Bound states of a waveguide dead end with one lead

· · · ↑ · · ·
· · A B · · ·
· C D E F · ·
· · · G H · ·
I J K L M N O
· P Q · · · ·
· · R · · · ·

A to R are unit squares. The arrow continues its row or column to infinity. With hard walls, bound the eigenvalues λₙ of −∇² below the continuum.

Bounds are rounded outwards (lower ones down, upper ones up). Gaps and binding energies come from the printed numbers.

The lead is 1 wide, so the continuum's edge is π² = 9.869604. Hersch's method gives each shared border its own number p, and adds p∫ψ² over that border to the energy on one side and −p∫ψ² on the other, which changes nothing in total. Each piece then separates into intervals with these Robin coefficients at their ends (∞ at walls), and λ₁ is at least the lowest piece's level. The table gives each interval's two coefficients and its ground state, with rounded constants and coordinates measured within the piece, and adds up the exact levels, each rounded down.

piece | x ends: ground state | y ends: ground state | level ≥
A | (∞, −0.5): sin(1.17x) | (−0.5, ∞): sin(1.17(1−y)) | 1.35 + 1.35 = 2.70
B | (0.5, ∞): sin(1.84(1−x)) | (−1, 2.68): sinh(0.807(1−y) + 0.31) | 3.37 − 0.66 = 2.71
C | (∞, −2.7): sinh(2.67x) | (∞, ∞): sin(πy) | −7.16 + 9.86 = 2.70
D | (2.7, −1): sinh(0.805x + 0.31) | (∞, 0.5): sin(1.84y) | −0.65 + 3.37 = 2.72
E | (1, 0.8): cos(1.25x − 0.68) | (0.3, 1): cos(1.04y − 0.28) | 1.55 + 1.08 = 2.63
F | (−0.8, ∞): sin(0.759(1−x)) | (−0.2, ∞): sin(1.43(1−y)) | 0.57 + 2.05 = 2.62
G | (∞, 0.2): sin(1.69x) | (0.3, −0.3): exp(0.3y) | 2.85 − 0.09 = 2.76
H | (−0.2, ∞): sin(1.43(1−x)) | (0.5, 0.2): cos(0.802y − 0.56) | 2.05 + 0.64 = 2.69
I | (∞, −2.7): sinh(2.67x) | (∞, ∞): sin(πy) | −7.16 + 9.86 = 2.70
J | (2.7, −0.5): sin(0.695x + 0.25) | (−0.1, ∞): sin(1.50(1−y)) | 0.48 + 2.26 = 2.74
K | (0.5, −1.2): cosh(1.28x + 0.41) | (1.3, ∞): sin(2.12(1−y)) | −1.65 + 4.49 = 2.84
L | (1.2, 0): cos(0.918(1−x)) | (∞, −0.3): sin(1.35y) | 0.84 + 1.82 = 2.66
M | (0, 2.6): cos(1.15x) | (∞, −0.5): sin(1.17y) | 1.33 + 1.35 = 2.68
N | (−2.6, 2.7): sinh(2.60(1−x) + 2.0) | (∞, ∞): sin(πy) | −6.76 + 9.86 = 3.10
O | (−2.7, ∞): sinh(2.67(1−x)) | (∞, ∞): sin(πy) | −7.16 + 9.86 = 2.70
P | (∞, −1): x | (∞, 0.1): sin(1.63y) | 2.66
Q | (1, ∞): sin(2.03(1−x)) | (2.7, −1.3): sinh(1.22y + 0.49) | 4.11 − 1.48 = 2.63
R | (∞, ∞): sin(πx) | (∞, −2.7): sinh(2.67y) | 9.86 − 7.16 = 2.70

The lead at B, with p = −2.68, has π² − 2.68² ≥ 2.68. So λ₁ ≥ 2.62.

Cutting off a lead 1.5 widths down with a Robin wall of coefficient κ leaves a tail that costs at least its threshold minus κ². So λₙ is at least the smaller of that and the cut region's n-th level, which finite elements bound by Lehmann–Goerisch. The same functions, with tails that decay at the rate κ, give upper bounds. Binding is the edge minus the upper bound.

n | κ | lower | upper | binding/edge | gap/binding
1 | 2.61 | 3.05216 | 3.05220 | 69.1% | 0.00059%
2 | 2.378 | 4.21333 | 4.21337 | 57.3% | 0.00071%
3 | 2.339 | 4.39670 | 4.39674 | 55.5% | 0.00073%
4 | 1.836 | 6.49603 | 6.49608 | 34.2% | 0.0015%
5 | 0.9598 | 8.94788 | 8.94801 | 9.34% | 0.014%
6 | 0.7745 | 9.26923 | 9.26956 | 6.08% | 0.055%
7 | 0.5953 | 9.51459 | 9.51506 | 3.59% | 0.13%

Neumann cuts at the arrows' tails leave level 8 at or above 10.17, so exactly seven levels lie below the edge. The maps give the trial probabilities in percent (uncertified), with the sign of ψ, or ± where both signs matter.

n = 1, with under 1% in the lead:
 ·  ·  3  4  ·  ·  ·
 · <1  5 23  9  ·  ·
 ·  ·  · 22 20  ·  ·
<1 <1 <1  7  7 <1 <1
 · <1 <1  ·  ·  ·  ·
 ·  · <1  ·  ·  ·  ·

n = 2, with under 1% in the lead:
  ·   ·  −8  −9   ·   ·   ·
  ·  <1  −9 −10  <1   ·   ·
  ·   ·   ·  +4  +4   ·   ·
 <1 +11 +13  +6  +4  <1  <1
  · +10 +12   ·   ·   ·   ·
  ·   ·  <1   ·   ·   ·   ·

n = 3, with under 1% in the lead:
  ·   ·  +7  +8   ·   ·   ·
  ·  <1  +8  +7  <1   ·   ·
  ·   ·   ·  −4  −6   ·   ·
 <1 +14 +12  −3  −5  <1  <1
  · +12 +14   ·   ·   ·   ·
  ·   ·  <1   ·   ·   ·   ·

n = 4, with 1% in the lead:
  ·   ·  −8  −5   ·   ·   ·
  ·  <1  −6 +14 +16   ·   ·
  ·   ·   ·  ±7  ±8   ·   ·
 <1  <1  −1 −16 −16  −1  <1
  ·  +1  <1   ·   ·   ·   ·
  ·   ·  <1   ·   ·   ·   ·

n = 5, with 1% in the lead:
  ·   ·  −1  −2   ·   ·   ·
  ·  <1  <1  +2  −1   ·   ·
  ·   ·   ·  +6 −10   ·   ·
 −2  −9 +16 +21 −15  −6  −1
  ·  −5  +2   ·   ·   ·   ·
  ·   ·  <1   ·   ·   ·   ·

n = 6, with 19% in the lead:
  ·   ·  ±4 +31   ·   ·   ·
  ·  −7 −30  ±3  +1   ·   ·
  ·   ·   ·  <1  <1   ·   ·
 <1  −2  +1  +1  <1  <1  <1
  ·  <1  +1   ·   ·   ·   ·
  ·   ·  <1   ·   ·   ·   ·

n = 7, with under 1% in the lead:
  ·   ·  <1  <1   ·   ·   ·
  ·  <1  +1  <1  <1   ·   ·
  ·   ·   ·  −2  +2   ·   ·
 −7 −29  ±3  −3  +3  +2  <1
  ·  ±5 +34   ·   ·   ·   ·
  ·   ·  +9   ·   ·   ·   ·